Klein–Gordon levels of a spinless particle in the cut-off Coulomb potential, from both sides

In the continuum in three dimensions (ħ = c = 1, unit mass), (E − V)²ψ = (1 − ∇²)ψ with V = −0.8/(r + 1). Bound the lowest positive E for ℓ = 0, ℓ = 1 and ℓ = 2. Errors are relative to the binding energy 1 − E.

Bounds are rounded outwards (lower ones down, upper ones up). Errors come from the printed numbers.

In each sector, and for any φ(r), completing a square gives 1 − ∇² ≥ M = 1 + φ′ + (2ℓ + 2)φ/r − φ². A solution needs (E − V)² ≥ M somewhere, and V ≤ 0, so E ≥ inf L with L = V + √M. From above, a trial energy E < 1 is at or above the level once ⟨(E − V)²⟩ ≥ 1 + ⟨p²⟩ in some state, so any reduced radial function u gives E ≤ ⟨V⟩ + √(1 + ⟨p²⟩ − ⟨V²⟩ + ⟨V⟩²). From a simple start, and with coefficients from convex optimization, each step adds the term that does best and can be rounded and proved in interval arithmetic, with near ties going to the shorter formula. A few of the others, picked by rank, are compared with it, using unrounded and uncertified optima. The tables give L at a few radii, the lower bound's error, and the time to round and prove it. Errors are measured from the middle of a validated node count's interval.

Take ℓ = 0.
1. With φ = 0.43, M = 0.86/r + 0.8151 and L ≥ 0.847, tightest at r ≈ 2.4.
2. Adding 1/(1 + r) removes 90% of the error. That gain would be 97% as large with r/√(4 + r²) and 56% with r e^(−2r). With φ = 0.5037 − 0.42/(1 + r), M = 1.0074/r + 0.74628631 − 0.84/(r(1 + r)) + 0.423108/(1 + r) + 0.2436/(1 + r)² and L ≥ 0.8638, tightest at r ≈ 1.9 and ∞.
3. Adding 1/(2 + r) removes 95% of the error. That gain would be 91% as large with r/(5 + r) and 53% with e^(−2r). With φ = 0.4985 − 0.615/(1 + r) + 0.256/(2 + r), M = 0.997/r + 0.75149775 − 1.23/(r(1 + r)) + 0.613155/(1 + r) + 0.512/(r(2 + r)) − 0.255232/(2 + r) + 0.236775/(1 + r)² + 0.31488/((1 + r)(2 + r)) − 0.321536/(2 + r)² and L ≥ 0.865528, tightest at r ≈ 3.9.
4. Adding r/√(4 + r²) removes 84% of the error. That gain would be 97% as large with e^(−r) and 49% with 1/(5 + r). With φ = 0.511 − 0.645/(1 + r) + 0.27636/(2 + r) − 0.01115r/√(4 + r²), φ′ + 2φ/r = 1.022/r − 0.645(2 + r)/(r(1 + r)²) + 0.27636(4 + r)/(r(2 + r)²) − 0.0223(6 + r²)/(4 + r²)^(3/2) and L ≥ 0.865602, tightest at r ≈ 0.56, 2.0 and 5.5.
A node count gives 0.8656163 < E < 0.8656164.
step | L(0.6) | L(1.6) | L(3.1) | L(5.4) | L(9) | error | time
1 | 0.999 | 0.855 | 0.850 | 0.862 | 0.874 | 14% | 10 ms
2 | 0.8820 | 0.8640 | 0.8645 | 0.8652 | 0.8653 | 1.4% | 80 ms
3 | 0.865940 | 0.865605 | 0.865542 | 0.865567 | 0.865762 | 0.066% | 0.2 s
4 | 0.865605 | 0.865609 | 0.865609 | 0.865603 | 0.865629 | 0.011% | 0.3 s
u = r e^(−0.39r) has ⟨p²⟩ = 0.1521, ⟨V⟩ ≈ −0.20201 and ⟨V²⟩ ≈ 0.04992, so the root is about 1.06911 and E ≤ 0.8671 (1.1%). u = r e^(−0.451√(r² + 2.25)) has ⟨p²⟩ ≈ 0.1556802, ⟨V⟩ ≈ −0.2056288 and ⟨V²⟩ ≈ 0.0502921, so the root is about 1.0712942 and E ≤ 0.865666 (0.037%). The Schrödinger level, near 0.87179 with its rest mass, is too high by about 4.6%.

Take ℓ = 1. As V ≥ −0.8/r, N = ½ + √(2.25 − 0.64) ≈ 1.76886 gives E ≥ N/√(N² + 0.64) ≥ 0.9111 (53%).
1. With φ = 0.31, M = 1.24/r + 0.9039 and L ≥ 0.9395, tightest at r ≈ 6.0.
2. Adding r/(1 + r²) removes 96% of the error. That gain would be 96% as large with 1/(1 + r). With φ = 0.334 − 0.214r/(1 + r²), M = 1.336/r + 0.888444 − 1.07/(1 + r²) + 0.142952r/(1 + r²) + 0.382204r²/(1 + r²)² and L ≥ 0.941822, tightest at r ≈ 7.9.
3. Adding r/(1 + r) removes 57% of the error. That gain would be 86% as large with e^(−2r). With φ = 0.21 − 0.1164r/(1 + r²) + 0.1259r/(1 + r), φ′ + 4φ/r = 0.84/r − 0.1164(5 + 3r²)/(1 + r²)² + 0.1259(5 + 4r)/(1 + r)² and L ≥ 0.941874, tightest at r ≈ 3.4 and 9.2.
A node count gives 0.94191300 < E < 0.94191301.
step | L(2) | L(4.5) | L(7.5) | L(12) | L(20) | error | time
1 | 0.9678 | 0.9406 | 0.9399 | 0.9421 | 0.9447 | 4.2% | 10 ms
2 | 0.941960 | 0.941924 | 0.941824 | 0.941879 | 0.942035 | 0.16% | 80 ms
3 | 0.942263 | 0.941878 | 0.941875 | 0.941876 | 0.941881 | 0.067% | 0.2 s
u = r² e^(−0.3r) has ⟨p²⟩ = 0.09, ⟨V⟩ ≈ −0.101026 and ⟨V²⟩ ≈ 0.012224, so the root is about 1.043064 and E ≤ 0.94204 (0.22%). u = r^2.18 e^(−0.33r) has ⟨p²⟩ ≈ 0.09187991, ⟨V⟩ ≈ −0.10211403 and ⟨V²⟩ ≈ 0.01231005, so the root is about 1.04402928 and E ≤ 0.9419153 (0.0040%).

Take ℓ = 2. As V ≥ −0.8/r, N = ½ + √(6.25 − 0.64) ≈ 2.86854 gives E ≥ N/√(N² + 0.64) ≥ 0.9632 (21%).
1. With φ = 0.235, M = 1.41/r + 0.944775 and L ≥ 0.96912, tightest at r ≈ 12.
2. Adding r/(4 + r²) removes 97% of the error. That gain would be 94% as large with r/√(100 + r²). With φ = 0.2447 − 0.1646r/(4 + r²), M = 1.4682/r + 0.94012191 − 1.1522/(4 + r²) + 0.08055524r/(4 + r²) + 0.30210684r²/(4 + r²)² and L ≥ 0.969578, tightest at r ≈ 9.7.
3. Adding r/(0.25 + r²) removes 78% of the error. That gain would be 96% as large with 1/(0.5 + r). With φ = 0.2445 − 0.07r/(4 + r²) − 0.09238r/(0.25 + r²), φ′ + 6φ/r = 1.467/r − 0.07(28 + 5r²)/(4 + r²)² − 0.36952(7 + 20r²)/(1 + 4r²)² and L ≥ 0.9695901, tightest at r ≈ 5.5 and 16.
A node count gives 0.969593431 < E < 0.969593433.
step | L(5) | L(9.3) | L(14) | L(21) | L(30) | error | time
1 | 0.97427 | 0.96942 | 0.96916 | 0.96958 | 0.97007 | 1.6% | 20 ms
2 | 0.969799 | 0.969579 | 0.969580 | 0.969579 | 0.969580 | 0.051% | 90 ms
3 | 0.9695921 | 0.9695947 | 0.9695906 | 0.9695919 | 0.9695984 | 0.011% | 0.2 s
u = r³ e^(−0.23r) has ⟨p²⟩ = 0.0529, ⟨V⟩ ≈ −0.0562571 and ⟨V²⟩ ≈ 0.0036632, so the root is about 1.0258663 and E ≤ 0.969610 (0.054%). u = r^3.15 e^(−0.244r) has ⟨p²⟩ ≈ 0.0540263792, ⟨V⟩ ≈ −0.0568298665 and ⟨V²⟩ ≈ 0.0037110927, so the root is about 1.0264233631 and E ≤ 0.969593497 (0.00021%).

Without the node counts, the best bounds above put the steps from one of these levels to the next between 0.07620 and 0.07632, and between 0.027674 and 0.027720.